A lower bound from an effective Hamiltonian: one Si–C σ bond and one Si–H σ bond of silirane with its Si–H9 bond stretched to 2.90 Å

Silirane (C₂H₆Si, SMILES C1C[SiH2]1, with its heavy atoms numbered from the left), with its Si–H9 bond stretched from 1.45 to 2.90 Å. Bond lengths in Å: C2–Si 1.88. We keep 4 electrons in 4 localized RHF/cc-pVDZ orbitals, and freeze the other 28. Filled in the mean field: 1 = σ(C2–Si), 2 = σ(Si–H9). Empty: 3 = σ*(Si–H9), 4 = σ*(C2–Si).
H = Σ h_pq E_pq + ½ Σ (pq|rs) (E_pq E_rs − δ_qr E_ps), where E_pq = a†_p↑ a_q↑ + a†_p↓ a_q↓. It is defined by these rounded integrals, in millihartree, with h_pq = h_qp and (pq|rs) = (qp|rs) = (rs|pq). Any others are small, and are set to zero.
h11 = −1490, h22 = −1117, h33 = −1019, h44 = −896, h12 = −34, h13 = −10, h14 = −4, h23 = −62, h24 = 46, h34 = 65
(11|11) = 550, (11|22) = 201, (11|33) = 251, (11|44) = 457, (22|22) = 385, (22|33) = 359, (22|44) = 216, (33|33) = 370, (33|44) = 261, (44|44) = 425
(12|12) = 6, (13|13) = 12, (14|14) = 108, (23|23) = 128, (24|24) = 12, (34|34) = 17
(11|12) = 2, (11|13) = −20, (11|14) = 61, (11|23) = 64, (11|24) = −34, (11|34) = −15, (22|12) = 4, (22|13) = 21, (22|14) = −30, (22|23) = −60, (22|24) = 8, (22|34) = −9, (33|12) = 6, (33|13) = 15, (33|14) = −36, (33|23) = −24, (33|24) = 3, (33|34) = −5, (44|12) = 3, (44|13) = −12, (44|14) = 47, (44|23) = 67, (44|24) = −23, (44|34) = −8
(12|13) = 6, (12|14) = −14, (12|23) = 12, (12|24) = −4, (12|34) = −5, (13|14) = −14, (13|23) = −1, (13|24) = −3, (13|34) = −9, (14|23) = −15, (14|24) = −5, (14|34) = −5, (23|24) = −10, (23|34) = 4, (24|34) = 12

The aim is a lower bound on the lowest singlet level from a small matrix. The search is for the few configurations that have to be treated exactly. The exact low levels and their states were computed first, by diagonalization. No proof relies on them, but they were used to pose the problem, and help to choose where to start, which bounds to try or keep and when to stop. A ket such as |2ud0⟩ is the normalized, spin-adapted configuration with those occupations n1, n2, …, where u and d are single electrons that raise and lower the running spin by ½ (Condon–Shortley phases, creators in orbital order). Numbers are shown rounded, so 0.00 need not be exactly zero, and bounds are rounded outwards. Any number whose inputs aren't all shown comes from unrounded values, and a list of the lowest or largest may stop within a tie.

Setting up
E₁ ≤ E₂ ≤ … are the levels of H on the 20 singlet configurations of 4 electrons.
Measure energies from ⟨2200|H|2200⟩ = 2h11 + 2h22 + (11|11) + (22|22) + 4(11|22) − 2(12|12) = −2·1490 − 2·1117 + 550 + 385 + 4·201 − 2·6 = −3487. The mean field of |2200⟩, F_pq = h_pq + Σ_r n_r [(pq|rr) − ½(pr|rq)], has F11 = −544, F22 = −336, F33 = 61, F44 = 330, F12 = −28 and F34 = 41, with the rest at most 1 in size.
The lowest diagonal energies:
  |2200⟩ at 0
  ⟨2ud0|H|2ud0⟩ = F33 − F22 − (22|33) + 2(23|23) = 61 + 336 − 359 + 2·128 = 294 (σ(Si–H9) → σ*(Si–H9))
  ⟨2020|H|2020⟩ = 2F33 − 2F22 + (22|22) + (33|33) − 4(22|33) + 2(23|23) = 2·61 + 2·336 + 385 + 370 − 4·359 + 2·128 = 369 (σ(Si–H9)² → σ*(Si–H9)²)
  |u2d0⟩ at 378

Round 1
Gershgorin's theorem, with positive weights w, comes from a square (w_g c_f ± w_f c_g)² in the amplitudes of each two coupled configurations. Outside a chosen model space, it puts H above the diagonal matrix G_f = H_ff − R_f/w_f, with R_f = Σ |H_fg| w_g over the others outside. If the model space has m configurations, then by min-max level m + 1 is at least the lowest row G_f.
Take |2200⟩ as the model space. To reach a target t, start at w = 1 and keep raising each weight to the first whole number above R_f/(H_ff − t).
Take the target t = 100, the best for the fold below of ten that were tried, each raised by bisection as far as limited weights allow. Six rows fall short, the worst needing 350/194 = 1.8 for |2ud0⟩, 360/269 = 1.3 for |2020⟩ and 436/278 = 1.6 for |u2d0⟩. The weights settle at 3 for |2ud0⟩, |2020⟩ and |u2d0⟩; 2 for |2u0d⟩, |ud20⟩, |udud⟩, |20ud⟩ and |uudd⟩; 1 elsewhere. For example:
  |2ud0⟩: 294 − (51·3 to |2020⟩ + 108 to |0ud2⟩ + 288 to 13 others)/3 = 111
Solving numerically puts the best energy e for the fold below near −85. For comparison, first take e = 0.
Let i and j run over a model space, and on the span of the other configurations let H be at least a diagonal matrix with entries b_f > e. Completing the square in their amplitudes folds them into the effective Hamiltonian M_ij = H_ij − Σ_f H_if H_fj/(b_f − e) (Löwdin's partitioning). As H − e has no more negative eigenvalues than M − e, and M falls as e rises, level k is at least the lesser of e and M's k-th eigenvalue.
Fold into |2200⟩, with b_f = G_f and e = 0. The largest terms:
  |2020⟩: coupling 128; H_ff = 369, b_f − e = 162
  |udud⟩: coupling 18; H_ff = 603, b_f − e = 109
  |02ud⟩: coupling −20; H_ff = 1011, b_f − e = 247
  |0202⟩: coupling 108; H_ff = 1111, b_f − e = 700
Then:
  M11 = 0 − 128²/162 − 108²/700 − 18²/109 − … = −124.6
So E₁ ≥ −124.6. As e falls from 0, M rises at the rate Σ H_1f²/(b_f − e)² = 0.69 at first, so the two meet below −125/1.69 = −73, rounded up.
Fold into |2200⟩, with b_f = G_f and e = −85. The largest terms:
  |2020⟩: coupling 128; H_ff = 369, b_f − e = 247
  |udud⟩: coupling 18; H_ff = 603, b_f − e = 194
  |02ud⟩: coupling −20; H_ff = 1011, b_f − e = 332
  |0202⟩: coupling 108; H_ff = 1111, b_f − e = 785
Then:
  M11 = 0 − 128²/247 − 108²/785 − 18²/194 − … = −85.9
So E₁ ≥ −85.9.
A configuration with the coupling v to M's eigenvector costs the bound v²/(b_f − e), against a second-order estimate of v²/(H_ff − e). Moving it into the model space should save about the difference, but moving in a low configuration may instead raise every b_f.
Candidates:
  |2ud0⟩: H_ff = 294, v = 0, cost 0, estimate 0
  |2020⟩: H_ff = 369, v = 128, cost 66, estimate 36
  |u2d0⟩: H_ff = 378, v = 0, cost 0, estimate 0
  |udud⟩: H_ff = 603, v = 18, cost 1.7, estimate 0.47
  |0202⟩: H_ff = 1111, v = 108, cost 15, estimate 9.8
Moving in each pair, with a new scan of the targets for each, but keeping equal weights where they do nearly as well:
  |2ud0⟩ and |2020⟩, with t = 160: E₁ ≥ −60.8
  |2ud0⟩ and |u2d0⟩, with t = 220: E₁ ≥ −75.1
  |2ud0⟩ and |udud⟩, with t = 200: E₁ ≥ −73.5
  |2ud0⟩ and |0202⟩, with t = 200: E₁ ≥ −75.3
  |2020⟩ and |u2d0⟩, with t = 170: E₁ ≥ −60.6
  |2020⟩ and |udud⟩, with equal weights: E₁ ≥ −62.7
  |2020⟩ and |0202⟩, with t = 150: E₁ ≥ −58.7
  |u2d0⟩ and |udud⟩, with t = 200: E₁ ≥ −73.3
  |u2d0⟩ and |0202⟩, with t = 170: E₁ ≥ −74.2
  |udud⟩ and |0202⟩, with t = 0.2 H_ff + 110: E₁ ≥ −77.2

Round 2
Take |2200⟩, |2020⟩ and |0202⟩ as the model space.
Take the target t = 150. Five rows fall short, the worst needing 300/144 = 2.1 for |2ud0⟩, 412/228 = 1.8 for |u2d0⟩ and 417/324 = 1.3 for |2u0d⟩. The weights settle at 3 for |2ud0⟩, |u2d0⟩ and |2u0d⟩; 2 for |ud20⟩, |udud⟩ and |20ud⟩; 1 elsewhere. For example:
  |2ud0⟩: 294 − (108 to |0ud2⟩ + 30·3 to |2u0d⟩ + 228 to 12 others)/3 = 152
Fold into |2200⟩, |2020⟩ and |0202⟩, with b_f = G_f and e = −58.7. The largest terms:
  |2ud0⟩: couplings 0, 51, 0; H_ff = 294, b_f − e = 211
  |20ud⟩: couplings −14, 62, 0; H_ff = 716, b_f − e = 409
  |uudd⟩: couplings −21, −26, −26; H_ff = 817, b_f − e = 235
  |02ud⟩: couplings −20, 0, 69; H_ff = 1011, b_f − e = 374
  |0022⟩: couplings 0, 108, 128; H_ff = 1462, b_f − e = 1236
Then:
  M11 = 0 − 21²/235 − 18²/252 − 20²/374 − … = −5.2
  M22 = 369 − 51²/211 − 62²/409 − 108²/1236 − … = 328.7
  M33 = 1111 − 128²/1236 − 69²/374 − 26²/235 − … = 1075.8
  M23 = 0 − 108·128/1236 − 26·26/235 − 17·7.1/240 + … = −15.7
  M13 = 108 + 20·69/374 − 21·26/235 + 7.1·27/321 + … = 109.4
M's lower triangle:
  |2200⟩: −5.18
  |2020⟩: 127.36, 328.7
  |0202⟩: 109.4, −15.7, 1075.78
Its eigenvalues are −58.6, 371.2 and 1086.75. So E₁ ≥ −58.7.
The eigenvector for E₁ is (0.94, −0.31, −0.10). Candidates:
  |2ud0⟩: H_ff = 294, v = −16, cost 1.2, estimate 0.73
  |20ud⟩: H_ff = 716, v = −33, cost 2.6, estimate 1.4
  |u2d0⟩: H_ff = 378, v = 6.01, cost 0.15, estimate 0.083
  |udud⟩: H_ff = 603, v = 15, cost 0.89, estimate 0.34
  |02ud⟩: H_ff = 1011, v = −25.3, cost 1.7, estimate 0.60
Moving in each pair, with a new scan of the targets for each:
  |2ud0⟩ and |20ud⟩, with t = 0.9 H_ff − 290: E₁ ≥ −56.18
  |2ud0⟩ and |u2d0⟩, with t = 240: E₁ ≥ −56.64
  |2ud0⟩ and |udud⟩, with t = 220: E₁ ≥ −55.99
  |2ud0⟩ and |02ud⟩, with t = 180: E₁ ≥ −56.30
  |20ud⟩ and |u2d0⟩, with t = 230: E₁ ≥ −55.45
  |20ud⟩ and |udud⟩, with t = 210: E₁ ≥ −55.27
  |20ud⟩ and |02ud⟩, with t = 200: E₁ ≥ −55.43
  |u2d0⟩ and |udud⟩, with t = 230: E₁ ≥ −55.89
  |u2d0⟩ and |02ud⟩, with t = 220: E₁ ≥ −56.57
  |udud⟩ and |02ud⟩, with t = 220: E₁ ≥ −55.85

Round 3
Take |2200⟩, |2020⟩, |0202⟩, |20ud⟩ and |udud⟩ as the model space.
Take the target t = 210. Three rows fall short, needing 291/84 = 3.5 for |2ud0⟩, 369/168 = 2.2 for |u2d0⟩ and 301/289 = 1.0 for |ud20⟩. The weights settle at 6 for |2ud0⟩; 5 for |u2d0⟩; 3 for |ud20⟩; 2 for |2u0d⟩, |u20d⟩ and |02ud⟩; 1 elsewhere. For example:
  |2ud0⟩: 294 − (108 to |0ud2⟩ + 20·5 to |u2d0⟩ + 268 to 10 others)/6 = 215
Fold into |2200⟩, |2020⟩, |0202⟩, |20ud⟩ and |udud⟩, with b_f = G_f and e = −55.27. The largest terms:
  |2u0d⟩: couplings 0, 5.7, 20, 139, 35; H_ff = 474, b_f − e = 312
  |ud20⟩: couplings 1.4, −27, 0, −7, 68; H_ff = 499, b_f − e = 293
  |uudd⟩: couplings −21, −26, −26, −4.9, −184; H_ff = 817, b_f − e = 568
  |ud02⟩: couplings 7.1, 0, −27, 5, 64; H_ff = 946, b_f − e = 449
  |u0d2⟩: couplings 0, 7.1, 17, −86, 21; H_ff = 1185, b_f − e = 758
  |0022⟩: couplings 0, 108, 128, 20, 18; H_ff = 1462, b_f − e = 1287
Then:
  M11 = 0 − 21²/568 − 20²/623 − 12²/543 − … = −1.92
  M22 = 369 − 51²/270 − 108²/1287 − 27²/293 − … = 343.63
  M33 = 1111 − 128²/1287 − 69²/623 − 27²/449 − … = 1084.46
  M44 = 716 − 139²/312 − 86²/758 − 58²/1019 − … = 638.46
  M23 = 0 − 108·128/1287 − 26·26/568 − 17·7.1/275 + … = −13.53
M's lower triangle:
  |2200⟩: −1.92
  |2020⟩: 126.85, 343.63
  |0202⟩: 109.29, −13.53, 1084.46
  |20ud⟩: −14.82, 57.48, −10.35, 638.46
  |udud⟩: 9.40, −5.17, −2.76, −41.31, 503.803
Its eigenvalues are −55.26, 374.68, 493.25, 660.11 and 1095.66. So E₁ ≥ −55.27.

A trial state for E₁
Let ψ be the normalized lowest state in a trial space of selected configurations, with the mean μ (an upper bound), the residual r = (H − μ)ψ and the variance σ² = |r|². Select |2200⟩, |2020⟩, |0202⟩, |20ud⟩ and |udud⟩. Then μ = −50.8 and σ² = 3110. Here ψ = 0.95|2200⟩ − 0.30|2020⟩ − 0.09|0202⟩ + 0.04|20ud⟩ − 0.02|udud⟩.
The largest |r| are 43 on |0022⟩, 24 on |02ud⟩ and 15 on |2ud0⟩. Add all above 10, and then any whose new residuals are above it, which takes the trial space from five to nine configurations. Then μ = −53.39 and σ² = 499.

Result
So E₁ lies in [−55.27, −53.3], a window of 1.97. Diagonalization gives E₁ = −53.954 and E₂ = 247 (computed).

A second case: one C–C σ bond and one C–H σ bond of silirane with its C1–C2 bond stretched to 2.10 Å

Silirane (C₂H₆Si, SMILES C1C[SiH2]1, with its heavy atoms numbered from the left), with its C1–C2 bond stretched from 1.53 to 2.10 Å. Bond lengths in Å: C2–H6 1.08. We keep 4 electrons in 4 localized RHF/6-31G* orbitals, and freeze the other 28. Filled in the mean field: 1 = σ(C2–H6), 2 = σ(C1–C2). Empty: 3 = σ*(C1–C2), 4 = σ*(C2–H6).
Now H has these integrals:
h11 = −2068, h22 = −1648, h33 = −1284, h44 = −1148, h12 = −95, h13 = 44, h14 = −120, h23 = 216, h24 = −30, h34 = 24
(11|11) = 698, (11|22) = 353, (11|33) = 377, (11|44) = 644, (22|22) = 489, (22|33) = 469, (22|44) = 349, (33|33) = 498, (33|44) = 374, (44|44) = 648
(12|12) = 16, (13|13) = 22, (14|14) = 155, (23|23) = 143, (24|24) = 11, (34|34) = 18
(11|12) = 9, (11|13) = −3, (11|14) = 4, (11|23) = −117, (11|24) = 14, (11|34) = −4, (22|12) = 20, (22|13) = −23, (22|14) = 64, (22|24) = 7, (22|34) = −10, (33|12) = 13, (33|13) = −16, (33|14) = 79, (33|24) = 3, (33|34) = −5, (44|12) = 5, (44|13) = −1, (44|14) = −14, (44|23) = −118, (44|24) = 11
(12|13) = −18, (12|14) = 5, (12|23) = −5, (12|24) = 11, (12|34) = −14, (13|14) = −3, (13|23) = −1, (13|24) = −13, (13|34) = 18, (14|23) = −42, (14|24) = −4, (14|34) = 4, (23|24) = −3, (23|34) = −3, (24|34) = −14

The aim is a lower bound on the lowest singlet level from a small matrix. The search is for the few configurations that have to be treated exactly. Again the exact levels and states were used to pose the problem, and help to choose where to start, which bounds to try or keep and when to stop.

Setting up
E₁ ≤ E₂ ≤ … are the levels of H on the 20 singlet configurations of 4 electrons.
Measure energies from ⟨2200|H|2200⟩ = 2h11 + 2h22 + (11|11) + (22|22) + 4(11|22) − 2(12|12) = −2·2068 − 2·1648 + 698 + 489 + 4·353 − 2·16 = −4865. The mean field of |2200⟩ has F11 = −680, F22 = −469, F33 = 243, F44 = 672 and F12 = −66, with the rest at most 2 in size.
The lowest diagonal energies:
  |2200⟩ at 0
  ⟨2ud0|H|2ud0⟩ = F33 − F22 − (22|33) + 2(23|23) = 243 + 469 − 469 + 2·143 = 529 (σ(C1–C2) → σ*(C1–C2))
  ⟨u2d0|H|u2d0⟩ = F33 − F11 − (11|33) + 2(13|13) = 243 + 680 − 377 + 2·22 = 590 (σ(C2–H6) → σ*(C1–C2))
  |2u0d⟩ at 814

Round 1
Take |2200⟩ as the model space.
Take the target t = 330, the best for the fold below of ten that were tried, each raised by bisection as far as limited weights allow. Two rows fall short, needing 461/199 = 2.3 for |2ud0⟩ and 399/260 = 1.5 for |u2d0⟩. The weights settle at 3 for |2ud0⟩ and |u2d0⟩; 2 for |2020⟩ and |ud20⟩; 1 elsewhere. For example:
  |2ud0⟩: 529 − (155 to |0ud2⟩ + 51·3 to |u2d0⟩ + 267 to 13 others)/3 = 337
Solving numerically puts the best energy e for the fold below near −59. For comparison, first take e = 0.
Fold into |2200⟩, with b_f = G_f and e = 0. The largest terms:
  |2020⟩: coupling 143; H_ff = 821, b_f − e = 554
  |uudd⟩: coupling −50; H_ff = 1414.5, b_f − e = 775
  |udud⟩: coupling 55; H_ff = 1151.5, b_f − e = 441
  |0202⟩: coupling 155; H_ff = 1784, b_f − e = 1356
Then:
  M11 = 0 − 143²/554 − 155²/1356 − 55²/441 − … = −65.4
So E₁ ≥ −65.4. As e falls from 0, M rises at the rate Σ H_1f²/(b_f − e)² = 0.10 at first, so the two meet below −65/1.10 = −59.
Fold into |2200⟩, with b_f = G_f and e = −59. The largest terms:
  |2020⟩: coupling 143; H_ff = 821, b_f − e = 613
  |uudd⟩: coupling −50; H_ff = 1414.5, b_f − e = 834
  |udud⟩: coupling 55; H_ff = 1151.5, b_f − e = 500
  |0202⟩: coupling 155; H_ff = 1784, b_f − e = 1415
Then:
  M11 = 0 − 143²/613 − 155²/1415 − 55²/500 − … = −60.0
So E₁ ≥ −60.
Candidates:
  |2ud0⟩: H_ff = 529, v = 0, cost 0, estimate 0
  |2020⟩: H_ff = 821, v = 143, cost 33, estimate 23
  |u2d0⟩: H_ff = 590, v = 0, cost 0, estimate 0
  |udud⟩: H_ff = 1151.5, v = 55, cost 6.1, estimate 2.5
  |0202⟩: H_ff = 1784, v = 155, cost 17, estimate 13
Moving in each pair, with a new scan of the targets for each, but keeping equal weights where they do nearly as well:
  |2ud0⟩ and |2020⟩, with equal weights: E₁ ≥ −47.68
  |2ud0⟩ and |u2d0⟩, with t = 590: E₁ ≥ −56.39
  |2ud0⟩ and |udud⟩, with t = 420: E₁ ≥ −54.51
  |2ud0⟩ and |0202⟩, with t = 0.5 H_ff + 140: E₁ ≥ −53.69
  |2020⟩ and |u2d0⟩, with equal weights: E₁ ≥ −47.58
  |2020⟩ and |udud⟩, with equal weights: E₁ ≥ −44.46
  |2020⟩ and |0202⟩, with t = 0.9 H_ff − 300: E₁ ≥ −42.88
  |u2d0⟩ and |udud⟩, with t = 460: E₁ ≥ −54.23
  |u2d0⟩ and |0202⟩, with t = 0.5 H_ff + 140: E₁ ≥ −53.69
  |udud⟩ and |0202⟩, with t = 340: E₁ ≥ −50.46

Round 2
Take |2200⟩, |2020⟩ and |0202⟩ as the model space.
Take the target t = 0.9 H_ff − 300. Seven rows fall short, the worst needing 461/353 = 1.3 for |2ud0⟩, 412/381 = 1.1 for |2u0d⟩ and 598/415 = 1.4 for |udud⟩. The weights settle at 35 for |udud⟩; 32 for |2ud0⟩; 29 for |2u0d⟩ and |20ud⟩; 28 for |u2d0⟩; 26 for |u20d⟩; 10 to 25 for 11 more. For example:
  |udud⟩: 1151.5 − (229·25 to |uudd⟩ + 93·29 to |20ud⟩ + 5854 to 14 others)/35 = 744
Fold into |2200⟩, |2020⟩ and |0202⟩, with b_f = 0.9 H_ff − 300 and e = −42.88. The largest terms:
  |ud20⟩: couplings 1.4, −83, 0; H_ff = 975, b_f − e = 620
  |uudd⟩: couplings −50, −73, −73; H_ff = 1414.5, b_f − e = 1016
  |udud⟩: couplings 55, 14, 14; H_ff = 1151.5, b_f − e = 779
  |ud02⟩: couplings 5.7, 0, −86; H_ff = 1690, b_f − e = 1264
  |0022⟩: couplings 0, 155, 143; H_ff = 2607, b_f − e = 2089
Then:
  M11 = 0 − 55²/779 − 50²/1016 − 22²/1163 − … = −6.93
  M22 = 821 − 155²/2089 − 83²/620 − 73²/1016 − … = 790.84
  M33 = 1784 − 143²/2089 − 86²/1264 − 73²/1016 − … = 1761.15
  M23 = 0 − 155·143/2089 − 73·73/1016 − 14·14/779 + … = −16.75
  M12 = 143 − 50·73/1016 − 55·14/779 − 22·16/1163 + … = 138.27
M's lower triangle:
  |2200⟩: −6.93
  |2020⟩: 138.27, 790.844
  |0202⟩: 150.44, −16.75, 1761.15
Its eigenvalues are −42.88, 814.06 and 1773.89. So E₁ ≥ −42.88.
The eigenvector for E₁ is (0.98, −0.16, −0.08). Candidates:
  |2ud0⟩: H_ff = 529, v = 0, cost 0, estimate 0
  |u2d0⟩: H_ff = 590, v = −1.6, cost 0.010, estimate 0.004
  |ud20⟩: H_ff = 975, v = 15, cost 0.37, estimate 0.22
  |uudd⟩: H_ff = 1414.5, v = −31.3, cost 0.97, estimate 0.67
  |udud⟩: H_ff = 1151.5, v = 50.6, cost 3.3, estimate 2.1
Moving in each pair, with a new scan of the targets for each, but keeping equal weights where they do nearly as well:
  |2ud0⟩ and |u2d0⟩, with t = 0.8 H_ff − 120: E₁ ≥ −42.56
  |2ud0⟩ and |ud20⟩, with t = 0.9 H_ff − 250: E₁ ≥ −42.45
  |2ud0⟩ and |uudd⟩, with equal weights: E₁ ≥ −41.77
  |2ud0⟩ and |udud⟩, with equal weights: E₁ ≥ −40.98
  |u2d0⟩ and |ud20⟩, with t = 0.9 H_ff − 270: E₁ ≥ −42.56
  |u2d0⟩ and |uudd⟩, with equal weights: E₁ ≥ −41.71
  |u2d0⟩ and |udud⟩, with equal weights: E₁ ≥ −40.92
  |ud20⟩ and |uudd⟩, with equal weights: E₁ ≥ −41.62
  |ud20⟩ and |udud⟩, with equal weights: E₁ ≥ −40.86
  |uudd⟩ and |udud⟩, with equal weights: E₁ ≥ −40.98

Round 3
Take |2200⟩, |2020⟩, |0202⟩, |ud20⟩ and |udud⟩ as the model space. Equal weights give:
  |2ud0⟩: 529 − (155 to |0ud2⟩ + 71 to |u02d⟩ + 70 to |u20d⟩ + 136.3 to 10 others) = 96.7
  |u2d0⟩: 590 − (94 to |02ud⟩ + 51 to |2ud0⟩ + 18 to |0220⟩ + 75 to 8 others) = 352
The other 13 rows are at least 441. So E₆ ≥ 96.
Fold into |2200⟩, |2020⟩, |0202⟩, |ud20⟩ and |udud⟩, with b_f = G_f and e = −40.86. The largest terms:
  |20ud⟩: couplings −4.2, 20, 0, −15, −93; H_ff = 1252, b_f − e = 947
  |u2d0⟩: couplings 0, 7.1, 5.7, −135, 13; H_ff = 590, b_f − e = 393
  |uudd⟩: couplings −50, −73, −73, 0, −229; H_ff = 1414.5, b_f − e = 1293
  |ud02⟩: couplings 5.7, 0, −86, 18, 18; H_ff = 1690, b_f − e = 1313
  |0u2d⟩: couplings 0, 7.1, 4.2, 95, 6.4; H_ff = 1884, b_f − e = 1582
  |0022⟩: couplings 0, 155, 143, −5.7, 55; H_ff = 2607, b_f − e = 2493
Then:
  M11 = 0 − 50²/1293 − 22²/1458 − 11²/1771 − … = −2.41
  M22 = 821 − 155²/2493 − 73²/1293 − 34²/1430 − … = 805.47
  M33 = 1784 − 143²/2493 − 86²/1313 − 73²/1293 − … = 1764.44
  M44 = 975 − 135²/393 − 95²/1582 − 68²/1458 − … = 917.22
  M25 = 14 − 73·229/1293 − 155·55/2493 + 20·93/947 + … = −0.72
M's lower triangle:
  |2200⟩: −2.41
  |2020⟩: 139.91, 805.475
  |0202⟩: 152.26, −13.55, 1764.44
  |ud20⟩: 2.34, −80.087, 3.81, 917.22
  |udud⟩: 45.65, −0.72, −0.51, 11.99, 1091.59
Its eigenvalues are −40.85, 782.41, 962.99, 1094.26 and 1777.50. So E₁ ≥ −40.86.

A trial state for E₁
Select |2200⟩, |2020⟩, |0202⟩, |ud20⟩ and |udud⟩. Then μ = −39.39 and σ² = 2660. Here ψ = 0.98|2200⟩ − 0.16|2020⟩ − 0.08|0202⟩ − 0.04|udud⟩ − 0.01|ud20⟩.
The largest |r| are 40 on |0022⟩, 22 on |uudd⟩ and 19 on |0220⟩. Add all above 10, which takes the trial space from five to nine configurations. Then μ = −40.6 and σ² = 156.

Result
So E₁ lies in [−40.86, −40.6], a window of 0.26. Diagonalization gives E₁ = −40.7366 and E₂ = 468 (computed).